Temple and Schur bounds for Mn₄Fe as a 5-site fragment of the face-centred cubic lattice

Sites 1, 2, 3, 5 are Mn³⁺ (s = 2); site 4 is Fe³⁺ (s = 5/2). H = Σ J Sᵢ·Sⱼ over 5 bonds (model values, cm⁻¹):
J = 24 on 2–4
J = 12 on 1–3
J = 10 on 1–4, 3–4, 4–5
Bound E(S), the lowest energy of total spin S, and find the ground state's spin.

Bounds are rounded outwards (lower ones down, upper ones up), and the squared elements w and the terms of Schur's sum are rounded up. Errors and differences come from the printed numbers.

With S(…) summing spins, H is H₀ = 12 S₁·S₃ + 10 S(1,2,3,5)·S₄ plus V = 14 S₂·S₄. If S(1,3), S(1,3,5) and S(1,2,3,5) have spins a, b and c, H₀ has Kambe's levels ε = 6 a(a+1) − 5 c(c+1) + 5 S(S+1) − 115.75. Also 14 S₂·S₄ ≥ −14×2×(5/2 + 1) = −98.

By Weyl, a sector's nth level is at least its nth ε − 98; ρ is this bound for n = 2. Its first Kambe state has ⟨H⟩ = η ≥ E, where each bond of V adds J × projection factors × the dot product of the groups it joins. V's squared elements w to other states follow from 6j symbols, and only nonzero ones are listed. Temple gives E ≥ η − Σw/(ρ − η) if η < ρ. The Schur complement gives E ≥ L if L < ρ and Σ w/(ε − 98 − L) ≤ η − L.

S = 5/2, 75 multiplets: (a, b, c) = (1, 3, 5) at ε = −210, (2, 3, 5) at −186, (2, 4, 5) at −186, (0, 2, 4) at −172, …
  η = −210 + 14×(2/5)×(−15) = −294, and ρ = −284.
  To (1, 3, 4) at −160: w = 14²×11/6 < 359.4
  Temple: E ≥ −294 − 359.4/10 ≥ −329.94, worse than Weyl's −308.
  Schur: L = −302.15 works, as 359.4/44.15 ≤ 8.141 ≤ 8.15.

S = 7/2, 76 multiplets: (a, b, c) = (2, 4, 6) at ε = −211, (1, 3, 5) at −175, (3, 4, 6) at −175, (3, 5, 6) at −175, …
  η = −211 + 14×(1/3)×(−35/2) = −878/3, between −292.667 and −292.666, and ρ = −273.
  To (2, 4, 5) at −151: w = 14²×455/198 < 450.5
  Temple: E ≥ −292.667 − 450.5/19.666 ≥ −315.58, worse than Weyl's −309.
  Schur: L = −301.29 works, as 450.5/52.29 ≤ 8.616 ≤ 8.623.

S = 3/2, 60 multiplets: (a, b, c) = (0, 2, 4) at ε = −197, (1, 2, 4) at −185, (1, 3, 4) at −185, (2, 2, 4) at −161, …
  η = −197 + 14×(1/2)×(−25/2) = −284.5, and ρ = −283.
  To (0, 2, 3) at −157: w = 14²×135/112 = 236.25
  Temple: E ≥ −284.5 − 236.25/1.5 ≥ −442.00, worse than Weyl's −295.
  Schur: L = −291.06 works, as 236.25/36.06 ≤ 6.552 ≤ 6.56.

S = 9/2, 67 multiplets: (a, b, c) = (3, 5, 7) at ε = −200, (2, 4, 6) at −166, (4, 5, 7) at −152, (4, 6, 7) at −152, …
  η = −200 + 14×(2/7)×(−20) = −280, and ρ = −264.
  To (3, 5, 6) at −130: w = 14²×3375/1274 < 519.3
  Temple: E ≥ −280 − 519.3/16 ≥ −312.46, worse than Weyl's −298.
  Schur: L = −288.58 works, as 519.3/60.58 ≤ 8.573 ≤ 8.58.

Diagonalization certifies −298.411 ≤ E(5/2) ≤ −298.410. Errors from that upper end, relative to η − E ≈ −294 + 298.41 = 4.41, with Schur and Ritz keeping the lowest Kambe states exactly:
  Weyl: ≥ −308 (217%)
  Temple: ≥ −329.94 (715%)
  1 to 3 states: ≥ −302.15 (85%), ≤ −294 (100%)
  6 to 9 states: ≥ −298.78 (8.4%), ≤ −298.03 (8.6%)
  16 states: ≥ −298.435 (0.57%), ≤ −298.383 (0.61%)
Second-order perturbation theory, −294 − 359.4/50 ≈ −301.19, is too low by 63% of η − E.

For other spins Weyl gives E(11/2) ≥ −275 from (4, 6, 8), E(1/2) ≥ −270 from (0, 2, 3), E(13/2) ≥ −210 from (4, 6, 8), and no less for the rest. That leaves S = 5/2 and 7/2 open. With every sector diagonalized, E(5/2) ≤ −298.41 and any other spin has E ≥ −297.402, so 5/2 is lowest, by at least 1.008 cm⁻¹.